Magnetization steps of spins 1 on a closed ladder of 6 rungs with crossed diagonals

All 12 sites have spin s = 1. H = Σ J Sᵢ·Sⱼ over 30 bonds:
J = 1 on the path 1–2–…–12, 1–6, 1–7, 1–8, 1–12, 2–7, 2–8, 2–9, 3–8, 3–9, 3–10, 4–9, 4–10, 4–11, 5–10, 5–11, 5–12, 6–11, 6–12, 7–12
Bound the lowest energy E(S) of each total spin. With M the total Sᶻ, which M are provably the ground state's in H − hM?

Bounds on E(S) are rounded outwards (lower ones down, upper ones up). Gaps, steps and percentages come from the printed numbers.

The polarized state has E(12) = 30×1 = 30. A magnon Σ uᵢS⁻ᵢ lowers this by ε if εuᵢ = Σⱼ J sⱼ(uᵢ − uⱼ). Here Σⱼ J sⱼ is 5 on every site, which leads to ε(ε − 2)²(ε − 6)⁸(ε − 8) = 0. The largest ε is 8. With each spin split into 2s spins 1/2, magnons are bosons whose hard cores and SᶻSᶻ repulsion (J > 0) only raise the energy, so E(12 − k) ≥ 30 − 8k, and ε is the saturation field. A mode with this ε has u = 1 on {1,3,5,7,9,11} and −1 on {2,4,6,8,10,12}.

For S = 1, split H − M into solvable pieces and their symmetry images, whose minima add up to a lower bound. S(A) sums the spins on the sites A, and a ⊗ b → c gives the sizes of two spins and of their sum. M′ is a piece's own M:
  0.25 S(1,2,7,8)² − 0.5M′ is least at spin 0: 0.25×0 − 0.5×0 = 0 [6 images]
  0.25 S(1,7)·S(2,6,8,12) is least at 2 ⊗ 4 → 2: 0.25×(−10) = −2.5 [6 images]
Bonds in several pieces get their full J: 0.5 + 2×0.25 = 1 on 1–2; 2×0.5 = 1 on 1–7 (and bonds equivalent by symmetry). The pieces' fields total 2×0.5 = 1 on every site. Subtract the squares' s(s+1) terms, 12. The sum is −6×2.5 − 12 = −27, so at M = S, E(S) ≥ −27 + S.

A moment bound minimizes ⟨H⟩ requiring only ⟨O†O⟩ ≥ 0 for spin polynomials O of a given degree (at degree 3, scalars and vectors on connected sites), and that S² acts as S(S+1) in the moments used. From degree 2 it also uses two facts about a sector's lowest state: ⟨[H, Sᵢ·Sⱼ×Sₖ]⟩ = 0, and ⟨[O, [H, O]]⟩ ≥ 0 for O = Σ c Sᵢ·Sⱼ. At S = 1 the sizes are 4 (<0.1 s), 46 (<0.1 s) and 194 (0.3 s) moments. Certified bounds on E(S), with the pieces retuned for each S:
S | multiplets | magnons ≥ | pieces ≥ | degree 1 ≥ | degree 2 ≥ | degree 3 ≥ | trial ≤
11 | 11 | 22.000 | 22.000 | 7.999 | 21.842 | 21.999 | 22.000
10 | 66 | 14.000 | 14.000 | 0.666 | 14.356 | 14.571 | 14.589
9 | 274 | 6.000 | 6.000 | −6.001 | 7.542 | 7.779 | 7.813
8 | 869 | −2.000 | 0.000 | −12.001 | 1.400 | 1.642 | 1.683
7 | 2211 | −10.000 | −6.000 | −17.334 | −4.065 | −3.833 | −3.791
6 | 4642 | −18.000 | −12.000 | −22.001 | −8.852 | −8.645 | −8.603
5 | 8162 | −26.000 | −16.000 | −26.001 | −12.958 | −12.783 | −12.743
4 | 12,078 | −34.000 | −20.000 | −29.334 | −16.382 | −16.243 | −16.207
3 | 14,938 | −42.000 | −24.000 | −32.001 | −19.124 | −19.015 | −18.985
2 | 15,026 | −50.000 | −25.000 | −34.001 | −21.178 | −21.096 | −21.073
1 | 11,298 | −58.000 | −26.000 | −35.334 | −22.544 | −22.483 | −22.467
0 | 4213 | −66.000 | −27.000 | −36.001 | −23.226 | −23.168 | −23.164

Relative to the spectrum's width, about 30 + 23.164 = 53.164, the worst gaps to the trial energies are 81% for magnons (at S = 0), 9.4% for pieces (at S = 3), 26% for degree 1 (at S = 11), 0.53% for degree 2 (at S = 8) and 0.079% for degree 3 (at S = 6).

M = S is lowest wherever its trial energy − hS is below the lower bound − hS′ of every other spin S′. That proves these steps below saturation:
  M = 0 between h = 0 and −22.483 + 23.164 = 0.681
  M = 1 between h = −22.467 + 23.168 = 0.701 and −21.096 + 22.467 = 1.371
  M = 2 between h = −21.073 + 22.483 = 1.41 and −19.015 + 21.073 = 2.058
  M = 3 between h = −18.985 + 21.096 = 2.111 and −16.243 + 18.985 = 2.742
  M = 4 between h = −16.207 + 19.015 = 2.808 and −12.783 + 16.207 = 3.424
  M = 5 between h = −12.743 + 16.243 = 3.5 and −8.645 + 12.743 = 4.098
  M = 6 between h = −8.603 + 12.783 = 4.18 and −3.833 + 8.603 = 4.77
  M = 7 between h = −3.791 + 8.645 = 4.854 and 1.642 + 3.791 = 5.433
  M = 8 between h = 1.683 + 3.833 = 5.516 and 7.779 − 1.683 = 6.096
  M = 9 between h = 7.813 − 1.642 = 6.171 and 14.571 − 7.813 = 6.758
  M = 10 between h = 14.589 − 7.779 = 6.81 and 22 − 14.589 = 7.411
  M = 11 between h = 22 − 14.571 = 7.429 and 30 − 22 = 8
The widest of these, at M = 0, spans 8.5% of the saturation field.